A moment bootstrap for the two-orbital Kanamori model on the honeycomb lattice at n = 2

Spin-½ electrons move on an infinite two-dimensional lattice with sites A and B in each cell. Each site i also has a second orbital, labelled i′. Each cell's bonds, with the far end's cell offset in brackets, are A–B, B–A(1,0), B–A(0,1). Each site has three bonds.

  H = Σ_bonds [−t T_ij − t′ T_i′j′] + Σ_sites [(U/2) q_i² + (U₂/2) q_i′² + ε′ q_i′ + U′ q_i q_i′ − J_H(2 S_i·S_i′ + (1/2) q_i q_i′ − P_ii′)],

with T_ij = Σ_σ (c†_iσ c_jσ + h.c.), q_i = n_i − 1, S_i the spin at i and P_ij = c†_i↑ c†_i↓ c_j↓ c_j↑ + h.c. Here t = 1, t′ = 1, U = 6, U₂ = 6, ε′ = 2, U′ = 4.8 and J_H = 0.6. There are n = 2 electrons per site, or 4 per cell, and e is the ground-state energy per site. Which families of operators raise the lower bound on e most?

Bounds on e are rounded outwards (lower ones down, upper ones up). Gaps and percentages come from the rounded bounds.

For any operators O_a, the matrix ⟨O_a† O_b⟩ is positive semidefinite. The expectation values (moments) of a ground state averaged over the symmetries of H obey this. So the least energy of all symmetric moments that do, and that have the given density, is a lower bound, which a sum of squares certifies. Sites are named by position, so B10 is site B of cell (1,0). The equations of motion
  [c↑(A11), H] = −[c↑(B01) + c↑(B10) + c↑(B11)] + 6(n↓(A11) − ½) c↑(A11) + 4.5 q(A11′) c↑(A11) − 0.6(S(A11′)·σ c(A11))↑ + 0.6 c†↓(A11) c↓(A11′) c↑(A11′),
  [c↑(A11′), H] = −[c↑(B01′) + c↑(B10′) + c↑(B11′)] + 2 c↑(A11′) + 6(n↓(A11′) − ½) c↑(A11′) + 4.5 q(A11) c↑(A11′) − 0.6(S(A11)·σ c(A11′))↑ + 0.6 c†↓(A11′) c↓(A11) c↑(A11)
suggest which O to try, with σ the Pauli matrices.

Positive density matrices on single bonds, kept throughout, give e ≥ −3.9400. At that optimum the amplitudes g = ⟨c†_i↑ c_j↑⟩ around the unprimed orbital of a site have Σg² = 3 × 0.4496² ≈ 0.606, above Pauli's limit ⟨n↑⟩(1 − ⟨n↑⟩) = 0.501 × 0.499 ≈ 0.250. Operators are taken from windows: those of radius 0 and 1, counted in bonds, around the sites A00 B00 hold 2 and 6 sites. Taking as O every c_i and c†_i in the largest window gives −3.1134. That optimum has Σg² = 3 × 0.288² ≈ 0.249. The orbital is empty, spin up, spin down or doubly occupied with probabilities 0.062, 0.4345, 0.4345 and 0.069, for which Cauchy–Schwarz allows 0.4345(√0.062 + √0.069)² ≈ 0.114, so no state has these moments. Adding all on-site c†cc gives −1.9959.

Upper bounds come from trial states. Uncorrelated sites, filled at random so as to minimize just the on-site terms, have energy about −0.5881. A Hartree–Fock state (local spins up to 0.25 per orbital, hardly any net spin) gives e ≤ −1.1763. Separate strips holding 13/15 of the bonds, in matrix-product states of bond dimension 120, give e ≤ −1.2026. A gap is the distance from a lower bound to −1.2026, relative to the energy −0.5881 + 1.2026 = 0.6145 gained over the uncorrelated sites.

Each round now tries every remaining family and keeps the best. One-site operators fill the window of radius 1, and the others that of radius 0, which has 1 bond. Here a pair i, j is a bond; b_iσ = (2n_i,−σ − 1)c_iσ. Adjoints and all spin components are included, and an index may be primed. A ground state also has ⟨[H, O]⟩ = 0, which is tried for number-conserving O of low degree whose equation needs no new moments. Each entry is the rise of the rounded lower bound, in percent of the distance 0.7933 from −1.9959 to the upper bound, and 0 stands for anything under 0.05.
family | new moments at first | round 1 | round 2 | round 3 | round 4 | round 5
{n_i, n_i², S_i S_i′, c†_i c_i′, S_i, c†_i c_j} | 144 | 0.7 | 0.4 | 0.1 | 0 | 0
{c_i c_i, c_i c_j} | 37 | 0 | 0 | 0 | 0 | 0
q_i c_j | 78 | 0.5 | 1.2 | kept | kept | kept
S_i c_j | 94 | 2.2 | kept | kept | kept | kept
c†_i c_j c_j | 78 | 0.1 | 0.8 | 1.4 | kept | kept
S_i S_j | 0 | 0 | 0 | 0 | 0 | 0
q_i q_j | 0 | 0 | 0 | 0 | 0 | 0
{c†_i b_j, b†_i b_j} | 0 | 0 | 0 | 0 | 0 | 0
S_i b_j | 94 | 0.2 | 0.5 | 0.3 | 0.3 | 0.3
q_i b_j | 78 | 0.4 | 0.4 | 0.9 | 0.9 | kept
⟨[H, O]⟩ = 0 | 0 | 0.1 | 0.1 | 0.1 | 0.1 | 0.1
Once S_i c_j is in, the gain from q_i c_j grows from 0.5% to 1.2%. Once S_i c_j is in, the gain from c†_i c_j c_j grows from 0.1% to 0.8%.

In the ladder each row adds to those above it. The last columns are some uncertified means at one optimum. Sums and limits use their unrounded values.
added | moments | largest matrix | seconds for this solve alone | lower bound | gap | q_i² | q_i′² | q_i q_i′ | T_ij | T_i′j′ | Σg² | its Cauchy–Schwarz limit
bonds only | 512 | 36 | 0.7 | −3.9400 | 445% | 0.335 | 0.335 | −0.107 | 1.798 | 1.798 | 0.606 | 0.223
c_i | 521 | 36 | 0.9 | −3.1134 | 311% | 0.131 | 0.131 | −0.047 | 1.153 | 1.153 | 0.249 | 0.114
on-site c†cc | 686 | 60 | 2 | −1.9959 | 129% | 0.290 | 0.290 | −0.164 | 0.847 | 0.847 | 0.134 | 0.188
S_i c_j | 780 | 68 | 1 | −1.9785 | 126% | 0.307 | 0.307 | −0.177 | 0.844 | 0.844 | 0.134 | 0.192
q_i c_j | 858 | 76 | 1 | −1.9689 | 125% | 0.309 | 0.309 | −0.178 | 0.841 | 0.841 | 0.133 | 0.192
c†_i c_j c_j | 936 | 84 | 2 | −1.9574 | 123% | 0.314 | 0.314 | −0.180 | 0.837 | 0.837 | 0.131 | 0.192
q_i b_j | 1006 | 92 | 3 | −1.9503 | 122% | 0.308 | 0.308 | −0.173 | 0.838 | 0.838 | 0.132 | 0.191
S_i b_j | 1092 | 100 | 3 | −1.9476 | 121% | 0.310 | 0.310 | −0.175 | 0.837 | 0.837 | 0.131 | 0.192
all the others at once | 1403 | 100 | 3 | −1.9458 | 121% | 0.313 | 0.313 | −0.176 | 0.841 | 0.841 | 0.132 | 0.194
A spin with three neighbours has Σ_j S_i·S_j ≥ −1.25. In the row 'on-site c†cc', the unprimed orbital of a site holds a spin with probability 0.710, which allows −0.888, yet the sum is −1.083. The later rows respect this to 0.01 on that orbital.

From the bound −1.9476 after round 5, leaving out c_i costs 0.8856; on-site c†cc costs 0.7321; S_i c_j costs 0.0232; q_i c_j costs 0.0169; c†_i c_j c_j costs 0.0104; q_i b_j costs 0.0077; S_i b_j costs 0.0027.

The gap 0.7432 of the best bound splits among the terms of H by the difference of their uncertified means:
term | coefficient per site | mean in the bound | in the best trial state | part of the gap
q_i² | 3 | 0.3125 | 0.4366 | 0.372
q_i′² | 3 | 0.3125 | 0.4366 | 0.372
q_i q_i′ | 4.5 | −0.1764 | −0.3263 | −0.675
S_i·S_i′ | −1.2 | 0.0874 | 0.1012 | −0.017
P_ii′ | 0.6 | −0.0454 | −0.1426 | −0.058
q_i′ | 2 | −0.1867 | −0.3424 | −0.311
T_ij | −1.5 | 0.8406 | 0.4872 | 0.530
T_i′j′ | −1.5 | 0.8406 | 0.4873 | 0.530

Result: −1.9458 ≤ e ≤ −1.2026, a gap of 121%. The best mean-field energy found, −1.1763, is too high by 0.0263 to 0.7695.